Sharing out the kinetic energy in Li₄H₃¹⁴⁺ as a piece of the square lattice

Nuclei 1–7, of charges 3, 1, 3, 1, 3, 1, 3, are fixed in the xy plane at (0,0), (0,1), (0,2), (1,1), (2,0), (2,1) and (2,2), in units of 0.8. An electron in ℝ³, at distances r₁, …, r₇ from them, has H = −½Δ − 3/r₁ − 1/r₂ − 3/r₃ − 1/r₄ − 3/r₅ − 1/r₆ − 3/r₇ in atomic units. How well do fragments of fewer than 7 nuclei bound its ground energy E from below?

Bounds are rounded outwards (lower ones down, upper ones up). Gaps, and the percentages of them closed, come from the printed bounds.

The point group D₂h makes the sites within {1,3,5,7} and {2,6} equivalent. The distances are
site | to 1 | to 2 | to 3 | to 4 | to 5 | to 6 | to 7
1 | 0 | 0.8 | 1.6 | 1.13 | 1.6 | 1.79 | 2.26
2 | 0.8 | 0 | 0.8 | 0.8 | 1.79 | 1.6 | 1.79
4 | 1.13 | 0.8 | 1.13 | 0 | 1.13 | 0.8 | 1.13

If H is an average of Hamiltonians with charges on fewer sites, E is at least the average of their ground energies, since H's ground state is a trial state for each of these fragments. If each fragment's weight is shared among its images under D₂h, it's enough to match the total charges 12 on {1,3,5,7}, 2 on {2,6} and 1 on {4}. Single atoms do best with charge 15 each and the weights 4/5, 2/15 and 1/15, which gives E ≥ −112.5. For more sites, a search with linear programs picks weights, and charges in steps of 1. Beyond pairs it skips some sets of sites, favouring the most spread out. Pairs are certified in spheroidal coordinates, larger fragments by Birman–Schwinger.

With nearest-neighbour pairs:
−½Δ − 13/r₁ − 2/r₂ (sites 0.8 apart) ≥ −87.01, weight 12/13
−½Δ − 2/r₂ − 13/r₄ (sites 0.8 apart) ≥ −87.01, weight 1/13
The charges add up: (12/13)(13) = 12 on {1,3,5,7}; (12/13)(2) + (1/13)(2) = 2 on {2,6}; (1/13)(13) = 1 on {4}. So E ≥ −(12/13)(87.01) − (1/13)(87.01) ≥ −87.01.

With all pairs:
−½Δ − 8/r₁ − 8/r₄ (sites 1.13 apart) ≥ −39.15, weight 1/8
−½Δ − 7/r₁ − 7/r₇ (sites 2.26 apart) ≥ −27.60, weight 1/2
−½Δ − 8/r₁ − 8/r₇ ≥ −35.54, weight 1/4
−½Δ − 8/r₂ − 8/r₆ (sites 1.6 apart) ≥ −37.01, weight 1/8
The charges add up: (1/8)(8) + (1/2)(14) + (1/4)(16) = 12 on {1,3,5,7}; (1/8)(16) = 2 on {2,6}; (1/8)(8) = 1 on {4}. So E ≥ −(1/8)(39.15) − (1/2)(27.60) − (1/4)(35.54) − (1/8)(37.01) ≥ −32.21.

With triples:
−½Δ − 5/r₁ − 5/r₃ − 5/r₅ (sites 1.6, 1.6, 2.26 apart) ≥ −18.93, weight 2/5
−½Δ − 5/r₁ − 5/r₃ − 5/r₆ (sites 1.6, 1.79, 1.79 apart) ≥ −18.67, weight 2/5
−½Δ − 5/r₁ − 5/r₄ − 5/r₇ (sites 1.13, 2.26, 1.13 apart) ≥ −21.48, weight 1/5
The charges add up: (2/5)(15) + (2/5)(10) + (1/5)(10) = 12 on {1,3,5,7}; (2/5)(5) = 2 on {2,6}; (1/5)(5) = 1 on {4}. So E ≥ −(2/5)(18.93) − (2/5)(18.67) − (1/5)(21.48) ≥ −19.34.

With quadruples:
−½Δ − 4/r₁ − 4/r₂ − 4/r₆ − 4/r₇ (sites 0.8, 1.79, 2.26, 1.6, 1.79, 0.8 apart) ≥ −18.76, weight 1/12
−½Δ − 4/r₁ − 4/r₃ − 3/r₄ − 4/r₆ (sites 1.6, 1.13, 1.79, 1.13, 1.79, 0.8 apart) ≥ −17.44, weight 1/3
−½Δ − 3/r₁ − 3/r₃ − 3/r₅ − 3/r₇ (sites 1.6, 1.6, 2.26, 2.26, 1.6, 1.6 apart) ≥ −10.23, weight 1/6
−½Δ − 4/r₁ − 4/r₃ − 4/r₅ − 4/r₇ ≥ −15.21, weight 5/12
The charges add up: (1/12)(8) + (1/3)(8) + (1/6)(12) + (5/12)(16) = 12 on {1,3,5,7}; (1/12)(8) + (1/3)(4) = 2 on {2,6}; (1/3)(3) = 1 on {4}. So E ≥ −(1/12)(18.76) − (1/3)(17.44) − (1/6)(10.23) − (5/12)(15.21) ≥ −15.42.

All 7 nuclei together, with 15 Sturmian shells each, give −13.651 ≤ E ≤ −13.604 in 3.0 s. Gaps are measured from −13.604.
fragments | site sets tried | lower | gap/(−E) | previous gap closed | added time
atoms | 3 | −112.5 | 727% | – | –
nearest-neighbour pairs | 2 | −87.01 | 540% | 26% | 0.4 s
all pairs | 7 | −32.21 | 137% | 75% | 0.2 s
triples | 9 | −19.34 | 42% | 69% | 8.7 s
quadruples | 9 | −15.42 | 13% | 68% | 17 s

By weight, the chosen pairs are 2.04 apart, against 1.38 over all 21 pairs. Searching again without one pair and its equivalents takes −32.21 to −33.09 for {1,7}, −32.55 for {1,4} and −32.26 for {2,6}. The pair bound lets each fragment choose its own state, with these uncertified moments:
state | ⟨−½Δ⟩ | ⟨1/r⟩ at 1,3,5,7 | ⟨1/r⟩ at 2,6 | ⟨1/r⟩ at 4
{1,4}, charges 8, 8 | 31.6 | 4.42 | – | 4.42
{1,7}, charges 7, 7 | 24.5 | 3.72 | – | –
{1,7}, charges 8, 8 | 32.0 | 4.22 | – | –
{2,6}, charges 8, 8 | 32.0 | – | 4.31 | –
all 7 | 2.8 | 1.05 | 1.18 | 1.44
On average they pay 28.2 of kinetic energy for 60.4 of attraction, where the real state pays 2.8 for 16.4.

The nuclei repel by at least 65.89, so the −32.21 from all pairs, unlike the atoms' bound, puts this geometry above −4.5, the energy of Li²⁺ and 6 distant bare nuclei.